The ground-state spin of V₁₅ as a pentagonal prism with all its sides capped

All 15 sites are V⁴⁺ (s = 1/2). H = Σ J Sᵢ·Sⱼ over 35 bonds (model values, cm⁻¹):
J = 120 on 6–7, 6–10, 7–8, 8–9, 9–10
J = 100 on the path 1–2–…–5, 1–5, 1–6, 1–11, 1–15, 2–7, 2–11, 2–12, 3–8, 3–12, 3–13, 4–9, 4–13, 4–14, 5–10, 5–14, 5–15
J = 20 on 6–11, 6–15, 7–11, 7–12, 8–12, 8–13, 9–13, 9–14, 10–14, 10–15
Without diagonalizing, which total spin from 1/2 to 15/2 has the least energy E(S)? M is the total Sᶻ.

Bounds are rounded outwards (lower ones down, upper ones up). Differences and the percentage come from the printed bounds.

Lieb–Mattis fails on the loop 1–2–11–1, with its 3 antiferromagnetic bonds. A best collinear state turns 2, 4, 5, 6, 8 down and frustrates 12 bonds, for an energy −700 + 2×185 = −330 and |M| = 5/2. Others tie with it at |M| = 1/2 and 3/2. A matrix-product state certifies E(1/2) ≤ −687.35. Any sector with a lower bound above that is out.

Split H − (980/3)M into solvable pieces and their symmetry images, whose minima add up to a lower bound. S(A) sums the spins on the sites A, and a ⊗ b → c gives the sizes of two spins and of their sum. M′ is a piece's own M:
  100 S₆·S₇ − 100M′ is least at 1/2 ⊗ 1/2 → 0: 100×(−3/4) − 100×0 = −75; likewise S₆·S₁₀, S₇·S₈, S₈·S₉ and S₉·S₁₀
  (20/3) S₁·S(2,5,6) is least at 1/2 ⊗ 3/2 → 1: (20/3)×(−5/4) = −25/3; likewise S₂·S(1,3,7), S₃·S(2,4,8), S₄·S(3,5,9) and S₅·S(1,4,10)
  (40/3) S₁·S(6,11,15) − (80/3)M′ is least at 1/2 ⊗ 3/2 → 1: (40/3)×(−5/4) − (80/3)×1 = −130/3; likewise S₂·S(7,11,12), S₃·S(8,12,13), S₄·S(9,13,14) and S₅·S(10,14,15)
  (100/3) S(1,2,11)² − 100M′ is least at spin 1/2: (100/3)×(3/4) − 100×(1/2) = −25; likewise S(1,5,15)², S(2,3,12)², S(3,4,13)² and S(4,5,14)²
  10 S(1,6,11)² − 30M′ is least at spin 1/2: 10×(3/4) − 30×(1/2) = −15/2 [10 images]
  20 S(1,7)·S(2,6) − 20M′ is least at 1 ⊗ 1 → 0: 20×(−2) − 20×0 = −40; likewise S(1,10)·S(5,6), S(2,8)·S(3,7), S(3,9)·S(4,8) and S(4,10)·S(5,9)
Bonds in several pieces get their full J: 200/3 + 20 + 2×20/3 = 100 on 1–2; 4×20 + 40/3 + 20/3 = 100 on 1–6; 200/3 + 20 + 40/3 = 100 on 1–11; 100 + 20 = 120 on 6–7 (and bonds equivalent by symmetry). The pieces' fields total 2×100 + 2×30 + 80/3 + 2×20 = 980/3 on 1…10; 100 + 2×30 + 2×80/3 = 640/3 on 11…15. The field missing on single spins costs at most 5×(340/3)×(1/2) = 850/3. Subtract the squares' s(s+1) terms, 600. The sum is −5×75 − 5×25/3 − 5×130/3 − 5×25 − 10×15/2 − 5×40 − 850/3 − 600 = −5750/3, so at M = S, E(S) ≥ −5750/3 + (980/3)S. That reaches −687.35 at S ≈ 3.76, and excludes S ≥ 9/2.

A moment bound minimizes ⟨H⟩ requiring only ⟨O†O⟩ ≥ 0 for spin polynomials O of a given degree (at degree 3, scalars and vectors on connected sites), and that S² acts as S(S+1) in the moments used. Optimality adds two facts about a sector's lowest state: ⟨[H, Sᵢ·Sⱼ×Sₖ]⟩ = 0, and ⟨[O, [H, O]]⟩ ≥ 0 for O = Σ c Sᵢ·Sⱼ. Certified bounds on E(S) (costs are for S = 1/2), with a dash where one wasn't run:
S | multiplets | degree 1 (15 moments, <0.1 s) ≥ | degree 2 (456, 0.7 s) ≥ | + optimality (456, 1 s) ≥ | + degree 3 (3301, 18 s) ≥ | trial ≤
1/2 | 1430 | −1242.10 | −733.31 | −727.58 | −701.34 | −687.35
3/2 | 2002 | −1248.67 | −727.43 | −720.25 | −692.00 | −674.50
5/2 | 1638 | −1234.35 | −672.28 | – | – | –
7/2 | 910 | −1167.99 | −529.90 | – | – | –
The spins not listed are already excluded.

Degree 1 removes none; degree 2 removes S = 5/2 and 7/2; optimality removes none; degree 3 removes none. E(1/2) is enclosed to 13.99 cm⁻¹ (2.0% of 687.35). The bounds don't decide between S = 1/2 and 3/2. The trial energy for S = 3/2 is 12.85 cm⁻¹ above that for 1/2, and E(3/2) is enclosed to 17.5.

Uncertified, symmetrized ⟨Sᵢ·Sⱼ⟩ at S = 1/2 in the last relaxation (trial state in brackets), for one bond of each symmetry class: −0.14 (−0.18) on 1–2, −0.35 (−0.36) on 1–6, −0.26 (−0.23) on 1–11, −0.34 (−0.33) on 6–7, 0.04 (0.05) on 6–11.